Frustrating spins 7/2 on a centred tetrahedron

All 5 sites have spin s = 7/2. H = Σ J Sᵢ·Sⱼ over 10 bonds:
J = 4 on 1–2, 1–3, 1–4
J = 1 on 2–5, 3–5, 4–5
J = x on 1–5, 2–3, 2–4, 3–4
As x rises from 0, bound the first point x* at which the ground state's total spin changes.

Bounds are rounded outwards (lower ones down, upper ones up), and the intercepts and slopes of the states' lines are rounded up. Percentages come from the printed bounds.

Write H = A + xB. For x ≤ 0, Lieb–Mattis applies to the sublattices {1,5} and {2,3,4}, of spins 2×7/2 = 7 and 3×7/2 = 21/2, so S = 7/2. Let E be the lowest energy with S = 7/2, and F that of the other 17 sectors. Certified diagonalization (0.1 s) gives, at x = 0:
S | multiplets | energy ≥ | slope ⟨B⟩ ≤
1/2 | 80 | −148.751 | 20.501
3/2 | 154 | −166.251 | 29.001
5/2 | 216 | −183.751 | 38.501
7/2 | 260 | −201.251 | 49.001
9/2 | 280 | −195.143 | 47.705
11/2 | 280 | −187.633 | 46.059
13/2 | 264 | −178.685 | 44.012
The 11 sectors left out have energy ≥ −168.253.

Split B into solvable pieces, with S(…) summing spins:
  0.5 S(2,3,4)² ≥ 0.5×(1/2)×(3/2) = 0.375
  S₁·S₅ ≥ −(7/2)×(7/2 + 1) = −15.75
Subtract the squares' s(s+1) terms, 1.5×15.75 = 23.625. So B ≥ 0.375 − 15.75 − 23.625 = −39. By Weyl, F ≥ −195.143 − 39x while E's state at x = 0 gives E ≤ −201.249 + 49.001x, so x* ≥ 6.106/88.001 ≥ 0.0693.

E and F are concave, so they lie above their chords and below their states' lines ⟨A⟩ + x⟨B⟩. The spin holds while one of E's lines is under F's chords, and has changed once one of F's lines is under E's chords. A coarse scan first finds the spin changed at x = 2, so start there.
x = 2: E ≥ −107.448 with line −130.034 + 11.294x, and F ≥ −108.251 (S = 3/2) with line −166.249 + 29.001x.
  −201.249 + 49.001x minus F's chord is −6.106 at 0 and 5.004 at 2, so x* ≥ 2×6.106/11.11 ≥ 1.09.
  −166.249 + 29.001x minus E's chord is 35.002 at 0 and −0.799 at 2, so x* ≤ 2×35.002/35.801 ≤ 1.96.
x = 1.5: E ≥ −127.751 with line −201.249 + 49.001x, and F ≥ −126.001 (S = 5/2) with line −183.749 + 38.501x.
  [0, 1.5] is safe: at worst, at 1.5, −127.747 < −126.001.
  −201.249 + 49.001x minus F's chord is −1.7465 at 1.5 and 5.004 at 2, so x* ≥ 1.5 + 0.5×1.7465/6.7505 ≥ 1.62.
  −166.249 + 29.001x minus E's chord is 5.0035 at 1.5 and −0.799 at 2, so x* ≤ 1.5 + 0.5×5.0035/5.8025 ≤ 1.94.
x = 1.8: E ≥ −113.051 with line −201.249 + 49.001x, and F ≥ −114.451 (S = 5/2) with line −183.749 + 38.501x.
  −201.249 + 49.001x minus F's chord is −1.7465 at 1.5 and 1.4038 at 1.8, so x* ≥ 1.5 + 0.3×1.7465/3.1503 ≥ 1.6663.
  −183.749 + 38.501x minus E's chord is 1.7535 at 1.5 and −1.3962 at 1.8, so x* ≤ 1.5 + 0.3×1.7535/3.1497 ≤ 1.6671.

So 1.6663 ≤ x* ≤ 1.6671. The width is 0.048% of the lower end, and Weyl's bound reached 4.2% of that end. To first order in x, S = 5/2 would cross at (−183.751 + 201.251)/(49.001 − 38.501) ≈ 1.67. Classical spins start to cant near 1.67. Further diagonalization finds a ground state with S = 5/2 at x = 1.68; S = 3/2 at x = 2; S = 7/2 at x = 3; S = 3/2 at x = 5; S = 1/2 at x = 10.